Contact forces on a line: energy bounds for AAB, AAC and AABC with masses 1 : 1 : 1

Particles on a continuous line, at zero total momentum, have H = Σpᵢ²/2mᵢ − Σgᵢⱼ δ(xᵢ − xⱼ), with ħ = 1, masses m_A = 1, m_B = 1 and m_C = 1, and couplings g_AA = 1, g_AB = 1, g_AC = 2 and g_BC = −1. Like particles are bosons. Bound the bottom E of the spectrum of AAB, AAC and AABC, and test its stability.

Bounds given as decimals are rounded outwards (lower ones down, upper ones up), and decimal values of ε down. Percentages come from the printed numbers.

Pairs. If the kinetic energy is shared out as Σaᵢⱼpᵢⱼ², with pᵢⱼ conjugate to xᵢ − xⱼ, each attractive pair contributes at least −g²/4a. With μ the reduced mass, the naive a = 1/[2μ(N − 1)], for N particles, drops the pairs' overall motion, and Hall and Post's a = (mᵢ + mⱼ)/(2μΣm) does not. Their optimized version also mixes spectators' momenta into each pᵢⱼ (particles are numbered alphabetically). Percentages are gaps to the best upper bound, relative to its size.
For AAB, the attractive pairs AA and AB get a = (1/2, 1/2) and E ≥ −1/2 + 2 × (−1/2) = −3/2 (50%), or a = (2/3, 2/3) and E ≥ −3/8 + 2 × (−3/8) = −9/8 (13%). Optimizing gained nothing.
For AAC, the attractive pairs AA and AC get a = (1/2, 1/2) and E ≥ −1/2 + 2 × (−2) = −9/2 (57%), or a = (2/3, 2/3) and E ≥ −3/8 + 2 × (−3/2) = −27/8 (18%). With p₁₂ = (p₁ − p₂)/2 and p₁₃ = (p₁ − p₃)/2 − (1/9)p₂, the shares can be a = (0.4192, 0.7776), rounded down, and E ≥ −3.169 (11%).
For AABC, the attractive pairs AA, AB and AC get a = (1/3, 1/3, 1/3) and E ≥ −3/4 + 2 × (−3/4) + 2 × (−3) = −33/4 (153%), or a = (1/2, 1/2, 1/2) and E ≥ −1/2 + 2 × (−1/2) + 2 × (−2) = −11/2 (69%). With p₁₂ = (p₁ − p₂)/2, p₁₃ = (p₁ − p₃)/2 + (2/11)p₂ + (1/4)p₄ and p₁₄ = (p₁ − p₄)/2 − (1/12)p₂ + (1/24)p₃, the shares can be a = (0.39599, 0.49975, 0.73883), rounded down, and E ≥ −4.339 (33%).

Orderings. Cut space into the orderings of the particles, and split each contact's g into shares y and y′ for the two orderings that meet there. In one ordering, give the particles numbers u that step up by y from left to right. Completing the squares |∂ᵢΨ + 2mᵢuᵢΨ|², with Σmu shifted to 0, absorbs those shares and leaves the energy ε = −2[Σmu² − (Σmu)²/Σm], so E ≥ min ε. One choice is y = g/2. Another is Barta's, 2mᵢuᵢ = −∂ᵢ ln ψ for ψ = exp(−Σκᵢⱼ|xᵢ − xⱼ|) with κ = μg, and then ε is ψ's local energy. Mirror images are counted together.
For AAB, κ = 1/2 (AA) and 1/2 (AB).
ordering | ε for y = g/2 | 2mu from ψ | its ε
AAB | −1 | −1, 0, 1 | −1
ABA | −1 | −1, 0, 1 | −1
The local energy is the same in every ordering, so ψ is the exact ground state.
For AAC, κ = 1/2 (AA) and 1 (AC).
ordering | ε for y = g/2 | 2mu from ψ | its ε
AAC | −7/3 | −3/2, −1/2, 2 | −13/4
ACA | −4 | −3/2, 0, 3/2 | −9/4
Halving is limited by ACA, where u = (0, 1, 2) and E ≥ −2[5 − 3²/3] = −4 (40%). Barta's choice is limited by AAC, and gives E ≥ −13/4 (14%).
For AABC, κ = 1/2 (AA), 1/2 (AB), 1 (AC) and −1/2 (BC).
ordering | ε for y = g/2 | 2mu from ψ | its ε
AABC | −1 | −2, −1, 3/2, 3/2 | −19/4
AACB | −5/2 | −2, −1, 5/2, 1/2 | −23/4
ABAC | −35/8 | −2, 1/2, 0, 3/2 | −13/4
ABCA | −11/8 | −2, 1/2, −1/2, 2 | −17/4
ACAB | −59/8 | −2, 1/2, 1, 1/2 | −11/4
BAAC | −35/8 | −1/2, −1, 0, 3/2 | −7/4
Halving is limited by ACAB, where u = (0, 1, 2, 5/2) and E ≥ −2[45/4 − (11/2)²/4] = −59/8 (126%). Barta's choice is limited by AACB, and gives E ≥ −23/4 (76%).

Best shares. Maximizing min ε, with y + y′ ≥ g at each contact, is a convex problem, whose solution is rounded here. The last column compares its multipliers with the orderings' probabilities in the best one-term trial state, each rounded so that they add up to 1. For AAC:
ordering | y | ε | probability
AAC | 0.5, 1.153 | −2.875 | 0.644 / 0.627
ACA | 0.847, 0.847 | −2.870 | 0.356 / 0.373
So E ≥ −2.875, and with six decimals in y, E ≥ −2.873 (0.42%, 0.01 s).
For AABC:
ordering | y | ε | probability
AABC | 0.5, 1.1, −0.24 | −3.334 | 0.083 / 0.072
AACB | 0.5, 1.25, −0.76 | −3.337 | 0.229 / 0.176
ABAC | 1.02, −0.1, 0.91 | −3.365 | 0.118 / 0.108
ABCA | 1.17, −0.5, 1.09 | −3.351 | 0.122 / 0.103
ACAB | 0.91, 0.75, −0.17 | −3.366 | 0.230 / 0.263
BAAC | −0.02, 0.5, 1.09 | −3.331 | 0.218 / 0.278
So E ≥ −3.366, and with six decimals in y, E ≥ −3.347 (2.6%, 0.03 s).

Upper bounds. The state exp(−Σ c × gap between neighbours) is continuous if each rate c depends only on the two groups that the gap separates, and an ordering then has weight Π1/c, as does its mirror image.
For AAC, ψ has c = 3/2 (A|AC) and 2 (C|AA), and the weighted mean of its ε gives E ≤ −57/20. Rates (1.6, 1.9) give −2.854, and a sum of six such terms gives −2.861 (0.2 s).
For AABC, ψ has c = 2 (A|ABC), 1/2 (B|AAC), 3/2 (C|AAB), 3 (AA|BC) and 3/2 (AB|AC), and the weighted mean of its ε gives E ≤ −3.040. Rates (1.9, 0.74, 1.8, 2.7, 1.8) give −3.215, and a sum of six such terms gives −3.261 (4.3 s).

Result. The same method bounds the fragments, whose energies are the break-up thresholds. For AAB, E = −1. The thresholds obey E(AA) ≥ −1/4 and E(AB) ≥ −1/4, so AAB is stable by at least 0.75. For AAC, −2.873 ≤ E ≤ −2.861. The thresholds obey E(AC) ≥ −1 and E(AA) ≥ −1/4, so AAC is stable by at least 1.8. For AABC, −3.347 ≤ E ≤ −3.261. The thresholds obey E(AAC) ≥ −2.873, E(AC) + E(AB) ≥ −1.250, E(ABC) ≥ −1.119 and E(AAB) ≥ −1.000, and the rest are no lower than the last, so AABC is stable by at least 0.38.